A one-dimensional cluster A₃B₂ with contact forces

The real line holds three bosons A of mass 5 and two bosons B of mass 9. H = Σpᵢ²/2mᵢ + Σgᵢⱼδ(xᵢ − xⱼ) over ten pairs (ħ = 1), where g(AA) = −1, g(AB) = −3 and g(BB) = −1. Is A₃B₂ stable, and where is the bottom E of its spectrum?

Decimal bounds, including those on the margin of stability, are rounded outwards (lower ones down, upper ones up). Percentages come from the printed bounds.

A pair of reduced mass μ has the cusp exp(−κ|x|), with κ = −μg: κ(AA) = 1 × 5/2 = 5/2, κ(AB) = 3 × 45/14 = 135/14 and κ(BB) = 1 × 9/2 = 9/2. So A₂ is bound at −½ × 5/2 × 1 = −5/4, AB is bound at −½ × 135/14 × 3 = −405/28 and B₂ is bound at −½ × 9/2 × 1 = −9/4.

Hall–Post: the internal kinetic energy is the sum of the pairs' relative ones with weights (mᵢ + mⱼ)/33, and each weight divides that pair's energy. That gives E ≥ −3 × (5/4)/(10/33) − 6 × (405/28)/(14/33) − (9/4)/(6/11) = −43329/196 ≥ −221.0664.

Barta: E is at least the least Hψ/ψ of any positive ψ. The product ψ of the ten cusps cancels every δ, and decays in each gap at the rate a = Σκ of the pairs spanning it. With vᵢ = −∂ᵢ ln ψ/mᵢ, the six orderings up to reflection have
ordering | a | v | Hψ/ψ = −Σ½mv² | probability
AAABB | 170/7, 305/7, 405/7, 234/7 | −34/7, −27/7, −20/7, 19/7, 26/7 | −2890/49 − 3645/98 − 1000/49 − 3249/98 − 3042/49 = −10379/49 | 0.1238
AABAB | 170/7, 305/7, 269/7, 234/7 | −34/7, −27/7, 4/7, 1, 26/7 | −2890/49 − 3645/98 − 72/49 − 5/2 − 3042/49 = −7949/49 | 0.1863
AABBA | 170/7, 305/7, 269/7, 170/7 | −34/7, −27/7, 4/7, 11/7, 34/7 | −2890/49 − 3645/98 − 72/49 − 1089/98 − 2890/49 = −8219/49 | 0.2565
ABAAB | 170/7, 269/7, 269/7, 234/7 | −34/7, −11/7, 0, 1, 26/7 | −2890/49 − 1089/98 − 5/2 − 3042/49 = −6599/49 | 0.2113
ABABA | 170/7, 269/7, 269/7, 170/7 | −34/7, −11/7, 0, 11/7, 34/7 | −2890/49 − 1089/98 − 1089/98 − 2890/49 = −6869/49 | 0.1454
BAAAB | 234/7, 269/7, 269/7, 234/7 | −26/7, −1, 0, 1, 26/7 | −3042/49 − 5/2 − 5/2 − 3042/49 = −6329/49 | 0.0767
The least value, in AAABB, proves E ≥ −10379/49 ≥ −211.8164. The probabilities go as 1/Πa, halved for ABABA and BAAAB with no separate mirror image, and averaging with their unrounded values gives E ≤ −158.2125.

The v need not be a gradient. Squaring ∂ᵢ + mᵢvᵢ proves E ≥ −max Σ½mv² whenever the separation speeds of two neighbours, before and after their exchange, add up to at least −2g: 2 for AA, 6 for AB and 2 for BB. The optimum rounds to this, with v reversed and negated in mirror images.
ordering | v | Σ½mv²
AAABB | −4.33, −3.33, −2.33, 2.28, 3.28 | 159.97235
AABAB | −4.67, −3.67, 0, 1.39, 3.86 | 160.07295
AABBA | −4.67, −3.67, 0.43, 1.43, 4.96 | 159.7326
ABAAB | −4.96, −2.11, 0.22, 1.22, 4.06 | 159.55665
ABABA | −5.06, −1.9, 0, 1.9, 5.06 | 160.508
BAAAB | −4.15, −1, 0, 1, 4.15 | 160.0025
In AABBA, for instance, AA has 2 × 1 = 2, AB has 4.1 + 1.9 = 6 with ABABA, BB has 2 × 1 = 2 and BA has 3.53 + 2.47 = 6 with AABAB. Hence E ≥ −160.508.

For an upper bound, let the rate in a gap depend freely on the two groups that it separates: a = 24.2 for A–A₂B₂, 34.4 for B–A₃B, 42.3 for A₂–AB₂, 40.3 for AB–A₂B and 54.4 for B₂–A₃.
ordering | probability, rounded to sum to 1 | v | Σ½mv² | contacts Σga
AAABB | 0.1391 | −4.84, −3.62, −2.42, 20/9, 172/45 | 193.9 | −24.2 − 42.3 − 163.2 − 34.4 = −264.1
AABAB | 0.1877 | −4.84, −3.62, 2/9, 1.18, 172/45 | 160.8 | −24.2 − 126.9 − 120.9 − 103.2 = −375.2
AABBA | 0.2668 | −4.84, −3.62, 2/9, 161/90, 4.84 | 164.5 | −24.2 − 126.9 − 40.3 − 72.6 = −264
ABAAB | 0.1970 | −4.84, −161/90, 0, 1.18, 172/45 | 142.2 | −72.6 − 120.9 − 40.3 − 103.2 = −337
ABABA | 0.1401 | −4.84, −161/90, 0, 161/90, 4.84 | 145.9 | −72.6 − 120.9 − 120.9 − 72.6 = −387
BAAAB | 0.0693 | −172/45, −1.18, 0, 1.18, 172/45 | 138.4 | −103.2 − 40.3 − 40.3 − 103.2 = −287
The unrounded entries give E ≤ −158.9975, and sums of 3, 8 and 24 such functions, with identical particles told apart and then symmetrized, give −159.1242, −159.3581 and −159.4116 (7.1 s).

Against E ≤ −159.4116, relative gaps are 39% for Hall–Post, 33% for Barta and 0.32% for the unrounded v, whose bound is −159.9237 (20 ms). Uncertified, the optimum's multipliers (and the trial state) give probability 0.270 (0.264) to AABBA, 0.193 (0.194) to AABAB and 0.183 (0.192) to ABAAB, the trial state's three likeliest orderings, while ⟨δ⟩ is 11.14 (11.20) for AA, 15.08 (14.99) for AB and 14.92 (15.26) for BB.

The same bound on the fragments gives thresholds of at least −92.5492 for A + A₂B₂, at least −65.3437 for B + A₃B, at least −50.3160 for AB + A₂B, at least −41.2414 for A₂ + AB₂ and −29/4 for B₂ + A₃. So A₃B₂ is stable, by at least 66.8624, or about 42% of |E|.